A waveguide of width 4 with two bulges

x | 0 | 6 | 7 | 9 | 15 | 17 | 20 | 24 | 26
ceiling | 4 | 2 | 3 | 4 | 6 | 5 | 6 | 8 | 4
floor | 0 | 0 | 0 | 0 | 0 | 0 | 0 | 0 | 0

Two hard walls run straight between these heights, and level beyond them. Bound the eigenvalues λₙ of −∇² below the continuum.

Bounds are rounded outwards (lower ones down, upper ones up), and all levels with the potential V are rounded down. Gaps and percentages come from the printed numbers.

The continuum's edge is π²/16 = 0.6168503. A cross-section of width w costs at least V = π²/w², so the lowest level of −f″ + Vf is a lower bound. Trial states f(x) times the local transverse ground state instead see W = V + (π²(a² + ab + b²)/3 + (a − b)²/4)/w², where a and b are the floor's and ceiling's slopes. So every level of −f″ + Wf is an upper bound (Born–Huang).

x | w | a, b | Ww²
0 to 6 | 4 to 2 | 0, −1/3 | 28π²/27 + 1/36 = 10.26
6 to 7 | 2 to 3 | 0, 1 | 4π²/3 + 1/4 = 13.41
7 to 9 | 3 to 4 | 0, 1/2 | 13π²/12 + 1/16 = 10.75
9 to 15 | 4 to 6 | 0, 1/3 | 28π²/27 + 1/36 = 10.26
15 to 17 | 6 to 5 | 0, −1/2 | 13π²/12 + 1/16 = 10.75
17 to 20 | 5 to 6 | 0, 1/3 | 28π²/27 + 1/36 = 10.26
20 to 24 | 6 to 8 | 0, 1/2 | 13π²/12 + 1/16 = 10.75
24 to 26 | 8 to 4 | 0, −2 | 7π²/3 + 1 = 24.03

At the energy edge − κ², the solution that decays on the left starts with f′/f = κ. By Sturm, a level lies lower exactly if f has a node or ends with f′/f < −κ. In unit steps, integrate with each step's least V at κ = 0.59, and with its largest W at κ = 0.49. The integration carries unrounded values.

to x | w there | least V | f′/f | largest W | f′/f
1 | 11/3 | 0.617 | 0.590 | 0.763 | 0.581
2 | 10/3 | 0.734 | 0.657 | 0.924 | 0.700
3 | 3 | 0.888 | 0.758 | 1.140 | 0.841
4 | 8/3 | 1.097 | 0.883 | 1.443 | 1.006
5 | 7/3 | 1.388 | 1.035 | 1.885 | 1.207
6 | 2 | 1.813 | 1.224 | 2.566 | 1.464
7 | 3 | 1.097 | 0.954 | 3.352 | 1.716
8 | 7/2 | 0.806 | 0.779 | 1.195 | 1.001
9 | 4 | 0.617 | 0.642 | 0.878 | 0.769
10 | 13/3 | 0.526 | 0.552 | 0.641 | 0.593
11 | 14/3 | 0.453 | 0.477 | 0.547 | 0.483
12 | 5 | 0.395 | 0.410 | 0.471 | 0.391
13 | 16/3 | 0.347 | 0.348 | 0.411 | 0.306
14 | 17/3 | 0.307 | 0.287 | 0.361 | 0.222
15 | 6 | 0.274 | 0.227 | 0.320 | 0.133
16 | 11/2 | 0.274 | 0.190 | 0.356 | 0.099
17 | 5 | 0.326 | 0.208 | 0.430 | 0.138
18 | 16/3 | 0.347 | 0.236 | 0.411 | 0.151
19 | 17/3 | 0.307 | 0.222 | 0.361 | 0.117
20 | 6 | 0.274 | 0.186 | 0.320 | 0.052
21 | 13/2 | 0.234 | 0.127 | 0.299 | −0.026
22 | 7 | 0.201 | 0.051 | 0.255 | −0.158
23 | 15/2 | 0.175 | −0.043 | 0.219 | −0.389
24 | 8 | 0.154 | −0.169 | 0.191 | −1.003
25 | 6 | 0.154 | −0.350 | 0.667 | −8.8
26 | 4 | 0.274 | −0.530 | 1.502 | node

The first ends above −0.59 with no node, so no level is below 0.2687. The second has a node, so λ₁ ≤ 0.3768. These and finer steps give these levels, where with V only the first is a bound:

step | levels with V | with W
1 | 0.2706, 0.3811, 0.5179 | 0.3662, 0.4752
1/4 | 0.2870, 0.3994, 0.5404 | 0.3438, 0.4497
1/32 | 0.2924, 0.4053, 0.5477 | 0.3378, 0.4431, 0.61378

Cutting off a lead 1.5 widths down with a Robin wall of coefficient κ leaves a tail that costs at least its threshold minus κ². So λₙ is at least the smaller of that and the cut region's n-th level, which finite elements bound by Lehmann–Goerisch. The same functions, with tails that decay at the rate κ, give upper bounds. Binding is the edge minus the upper bound.

n | κ | lower | upper | binding/edge | gap/binding
1 | 0.5438 | 0.320979 | 0.320981 | 48.0% | 0.00068%
2 | 0.4361 | 0.426549 | 0.426550 | 30.9% | 0.00053%
3 | 0.1837 | 0.583070 | 0.583075 | 5.48% | 0.015%

Neumann cuts at x = 0 and 26 leave level 4 at or above 0.7325, so exactly three levels lie below the edge. Of the binding energies of the first three, in steps of 1/32, V gives 110%, 111% and 205%, and W gives 94%, 91% and 9%.